Weighted cluster bounds for the Hubbard model on the square lattice with diagonal bonds at n = 1

Spin-½ electrons move on an infinite two-dimensional lattice. The bond vectors, in the lattice basis, are of two types:
  α (sides): (1,0), (0,1), with t = 1
  β (diagonals): (1,1), (1,−1), with t = 0.5
Each site has eight bonds.

  H = −Σ_bonds t T_ij + Σ_sites U d_i,

with T_ij = Σ_σ (c†_iσ c_jσ + h.c.), n_i = n_i↑ + n_i↓ and d_i = n_i↑ n_i↓. Here U = 10. There is n = 1 electron per site, and e is the ground-state energy per site. How well do clusters of 2 to 8 sites, and stars, bound e from below?

Bounds are rounded outwards (lower ones down, upper ones up), and levels are rounded down unless marked “about”. Unless stated otherwise, gaps and percentages come from the printed numbers.

Single bonds. Sharing each site's terms equally among its bonds writes H as a sum of two-site operators h.
  α, 2 per cell: h = −T_12 + 1.25(d_1 + d_2). Its covalent and even ionic singlets form [[0, −2], [−2, 1.25]]. With N = 0 to 4 electrons the lowest levels are 0, −1, 0.625 − 0.125√281 ≥ −1.4704, 0.25 and 2.5.
  β, 2 per cell: h = −0.5 T_12 + 1.25(d_1 + d_2). Its covalent and even ionic singlets form [[0, −1], [−1, 1.25]]. The levels are 0, −0.5, 0.625 − 0.125√89 ≥ −0.5543, 0.75 and 2.5.
The minima add, so e ≥ 2 × (−1.4704) + 2 × (−0.5543) = −4.0494.

Stars. Give each site its own terms, with μ = 5, and half of each of its bonds. Its neighbours then enter through a single orbital 2, with hopping ½√(Σt²).
  Σt² = 4 × 1² + 4 × 0.5², so h = −√1.25 T_12 + 10 d_1 − 5 n_1, with lowest levels 0, −2.5 − 0.5√30 ≥ −5.2387, −2.5 − 1.5√5 ≥ −5.8542, −2.5 − 0.5√30 ≥ −5.2387 and 0 for N = 0 to 4.
So e ≥ −5.8542 + 5 = −0.8542.

Upper bounds come from trial states. Uncorrelated sites, filled at random so as to minimize just the on-site terms, have energy 0. A Hartree–Fock state in a doubled cell (local spins up to 0.46, hardly any net spin) gives e ≤ −0.3816. Separate strips holding 3/4 of the bonds, in matrix-product states of bond dimension 120, give e ≤ −0.3815. A gap is the distance from a lower bound to −0.3816, relative to the energy 0.3816 gained over the uncorrelated sites.

Anderson's clusters. Averaging a ground state over the lattice's symmetries keeps its energy and gives equivalent terms equal means. So if a cluster operator h has the same total coefficient, for each type of term, as one cell of H − μ Σ n_i, then e − μ = ⟨h⟩, which is at least the lowest level λ of h over all sectors of particle number and Sᶻ. Each bound has its own best μ, and a cluster's means refer to a mixture of the lowest states of h with the right density. The table gives the lower bound on e when each total is shared equally, and when the shares are optimized. Sites are named by position, so 10 is the site at (1,0).
row | sites | shape | bonds | largest sector | equal weights | optimized | gap | seconds
(a) | 00 01 10 | triangle | 2α 1β | 9 | −1.4455 | −1.4455 | 279% | <0.1
(b) | 00 01 10 11 | complete graph | 4α 2β | 36 | −0.9222 | −0.9222 | 142% | <0.1
(c) | 00 01 02 10 11 | five triangles | 5α 3β | 100 | −0.9388 | −0.7927 | 108% | 0.5
(d) | 00 01 02 10 11 12 | eight triangles | 7α 4β | 400 | −0.8114 | −0.7131 | 87% | 0.4
(e) | 01 02 10 11 12 20 21 | ten triangles | 8α 6β | 1225 | −0.7964 | −0.6526 | 71% | 2
(f) | 00 01 02 10 11 12 21 | ten triangles | 8α 6β | 1225 | −0.8079 | −0.6404 | 68% | 2
(g) | 00 01 02 10 11 12 20 21 | 13 triangles | 10α 7β | 4900 | −0.7463 | −0.6049 | 59% | 12
With equal weights (c) loses to some smaller cluster. Optimized, (d) with 6 sites beats every equal-weight row.

Number the sites as listed, from 1. Row (c) has bonds α 12 14 23 25 45, β 15 24 35. Its optimized weights, at μ = 5.74, round to
  h = −0.51 T_12 − 0.22 T_14 − 0.34 T_23 − 0.63 T_25 − 0.3 T_45 − 0.36 T_15 − 0.42 T_24 − 0.22 T_35 + 1.19 d_1 + 5.54 d_2 + 0.1 d_3 + 0.78 d_4 + 2.39 d_5 − 0.79 n_1 − 2.98 n_2 − 0.06 n_3 − 0.57 n_4 − 1.34 n_5.
With 0, 1, 2, … electrons the lowest levels are about 0.00, −3.48, −5.59, −6.10, −6.534, −6.537, −6.531, −6.18, −5.62, −4.38, −1.48. The proved minimum gives e ≥ −6.5369 + 5.74 = −0.7969. A separate certificate, not shown, has less rounded coefficients, and its own minimum over all particle numbers gives −0.7927.

Row (d) has bonds α 12 14 23 25 36 45 56, β 15 24 26 35. Its optimized weights, at μ = 5.01, round to
  h = −1.17(T_12 + T_23 + T_45 + T_56)/4 − 0.21(T_14 + T_36)/2 − 0.62 T_25 − (T_15 + T_24 + T_26 + T_35)/4 + 2.01(d_1 + d_3 + d_4 + d_6)/4 + 7.99(d_2 + d_5)/2 − 0.83(n_1 + n_3 + n_4 + n_6)/4 − 4.18(n_2 + n_5)/2.
The levels are about 0.00, −2.93, −5.06, −5.36, −5.59, −5.681, −5.723, −5.52, −5.16, −4.76, −4.31, −2.55, −0.02. The proved minimum gives e ≥ −5.7232 + 5.01 = −0.7132. A separate certificate with less rounded coefficients gives −0.7131.

Row (f) has bonds α 12 14 23 25 36 45 56 57, β 15 24 26 35 47 67. In its certificate, at μ = 5.45, h is the sum over rows of the coefficient times the average of the operators.
operators | equal share | mean at equal shares (uncertified) | optimized coefficient, rounded
T_ij on α bonds, total −2:
  T_12, T_23 | 1/4 | 0.73 | −0.33
  T_14, T_36 | 1/4 | 0.83 | −0.21
  T_25 | 1/8 | 0.39 | −0.53
  T_45, T_56 | 1/4 | 0.50 | −0.7
  T_57 | 1/8 | 0.98 | −0.23
T_ij on β bonds, total −1:
  T_15, T_35 | 1/3 | 0.07 | −0.48
  T_24, T_26 | 1/3 | 0.03 | −0.42
  T_47, T_67 | 1/3 | 0.07 | −0.1
d_i, total 10:
  d_1, d_3 | 2/7 | 0.06 | 0.77
  d_2 | 1/7 | 0.07 | 2.22
  d_4, d_6 | 2/7 | 0.06 | 1.62
  d_5 | 1/7 | 0.08 | 5.15
  d_7 | 1/7 | 0.05 | 0.24
n_i, total −5.45:
  n_1, n_3 | 2/7 | 0.99 | −0.5
  n_2 | 1/7 | 1.00 | −1.24
  n_4, n_6 | 2/7 | 1.01 | −0.9
  n_5 | 1/7 | 0.98 | −2.73
  n_7 | 1/7 | 1.02 | −0.08
The levels are about 0.00, −3.10, −4.82, −5.29, −5.64, −5.91, −6.069, −6.090, −6.042, −5.85, −5.60, −5.24, −4.73, −3.60, −0.90. The proved minimum gives e ≥ −6.0905 + 5.45 = −0.6405. A separate certificate with less rounded coefficients gives −0.6404. Equal weights let ⟨T_57⟩ exceed ⟨T_25⟩ by 0.59, and the optimum brings both to about 0.58.

Reweighting (f) gains 0.1675, or 39% of its gap at equal weights. By the unrounded bounds of separate runs, reweighting only T_ij gives 15% of that gain, only d_i gives 2% and only n_i gives 2%. Reweighting all but T_ij gives 13%, all but d_i gives 17% and all but n_i gives 24%.

The gap 0.2588 of (f) splits among the terms of H by the difference of their uncertified means:
term | coefficient per site | mean in the bound | in the best trial state | part of the gap
T_ij on α bonds | −2 | 0.5775 | 0.3649 | 0.425
T_ij on β bonds | −1 | 0.1188 | 0.0000 | 0.119
d_i | 10 | 0.0633 | 0.0348 | −0.285

Result: −0.6049 ≤ e ≤ −0.3816, a gap of 59%. The lower bound comes from row (g), by a separate certificate that is not shown.